A strict-correlation bound on the ground state of five electrons hopping on 10 sites of a kagome lattice

A finite lattice model has five spin-polarized electrons, at most one per site. Along two unit vectors at 60°, the sites are A (2,0), B (2,1), C (2,2), D (1,3), E (2,3), F (0,4), G (2,4), H (0,5), J (1,5), K (2,5):

  A
   B
    C
   D E
  F   G
   H J K

The gate-screened pair energy 100(1/r − 1/√(r² + 9)) is rounded to w = 68, 29, 22, 13, 10, 7, 6, 5, 4, 4, 3 at squared distances r² = 1, 3, 4, 7, 9, 12, 13, 16, 19, 21, 25. With n_i counting the particles on site i, the Hamiltonian is Ĥ = T + W, where W is the total repulsion and T hops with amplitude −t = −30 along the bonds AB, BC, CD, CE, DE, DF, EG, FH, GJ, GK, HJ, JK. E₀ is its lowest eigenvalue.

Bounds are rounded outwards (lower ones down, upper ones up). Gaps come from the printed numbers.

The pair energies are
   B  C  D  E  F  G  H  J  K
A 68 22 13 10  7  5  4  4  3
B    68 29 22 13 10  7  6  5
C       68 68 22 22 13 13 10
D          68 68 29 29 22 13
E             29 68 22 29 22
F                22 68 29 13
G                   29 68 68
H                      68 22
J                         68

Upper bounds. Without hopping, the best configuration (list of occupied sites) is ACFHK, with repulsion 22 + 7 + 4 + 3 + 22 + 13 + 10 + 68 + 13 + 22 = 184, so E₀ ≤ 184. A trial vector from diagonalizing 252 states gives E₀ ≤ 39.28, with ⟨n⟩ = A 0.94, B 0.53, C 0.51, D 0.35, E 0.37, F 0.49, G 0.30, H 0.62, J 0.32, K 0.55 (rounding makes them total 4.98). Gaps are relative to the 144.72 that hopping gains.

Lower bounds. For any potential u, Ĥ = (T + Σ u_i n_i) + (W − Σ u_i n_i). The first part describes free fermions, and is at least the sum of its lowest filled levels, which are rounded down here. The second is classical, and is at least its minimum over the 252 configurations.
1. Take u = 0. The filled levels sum to −79.54 − 60.00 − 37.41 − 30.00 + 8.21 = −198.74. The classical minimum is 184, at ACFHK. So E₀ ≥ −14.74 (gap 37%).
2. Take the mean field of the trial occupations, Σ_{j≠i} w_ij ⟨n_j⟩, rounded and shifted: u = (0, 69, 75, 96, 83, 58, 78, 42, 80, 19). The filled levels sum to −17.97 − 12.95 + 9.96 + 20.47 + 62.59 = 62.10. The classical minimum is 273 − 360 = −87, at BCFGJ. So E₀ ≥ −24.90 (gap 44%).
3. Maximize over u, which is Kohn–Sham theory with the strictly correlated functional, and round: u = (0, 38, 42, 51, 43, 38, 36, 33, 33, 6). The filled levels sum to −46.50 − 27.34 − 12.52 − 0.21 + 37.50 = −49.07. The classical minimum is 223 − 158 = 65, at ABDGH (tied with ABDHK, ABEFJ, ABEHK, ACDHK, ACFGH, ACFGJ, ACFHK and BEFHK). So E₀ ≥ 15.93 (gap 16%).

Before u is rounded, mixtures of the free ground states and of the classical minima share one density, A 0.90, B 0.51, C 0.49, D 0.37, E 0.37, F 0.54, G 0.32, H 0.57, J 0.43, K 0.51 (uncertified; rounding makes them total 5.01). The gap of 23.35 has two sources: the trial vector lies 3.94 above step 3's sum of levels and 19.41 above its classical minimum. Eight of the vector's likeliest configurations are
configuration | repulsion W | Σu | W − Σu above its minimum | probability
ABDHK | 193 | 128 | 0 | 0.061
ABEHK | 185 | 120 | 0 | 0.060
ACDHK | 197 | 132 | 0 | 0.057
ACFHK | 184 | 119 | 0 | 0.047
ABEFK | 192 | 125 | 2 | 0.041
ACEHK | 196 | 124 | 7 | 0.037
ABDGH | 223 | 158 | 0 | 0.032
ACFGH | 214 | 149 | 0 | 0.030

Changing the hopping, with u optimized anew and each gap relative to that hopping's gain:
t | E₀ ≥, with u = 0 | E₀ ≥, best u | E₀ ≤ | gap
1 | 177.3 | 182.300 | 183.594 | 319%
5 | 150.8 | 165.60 | 174.32 | 90%
15 | 84.6 | 109.17 | 127.52 | 32%
30 | −14.8 | 15.93 | 39.28 | 16%
50 | −147.3 | −113.33 | −86.91 | 9.8%
100 | −478.5 | −440.81 | −411.98 | 4.8%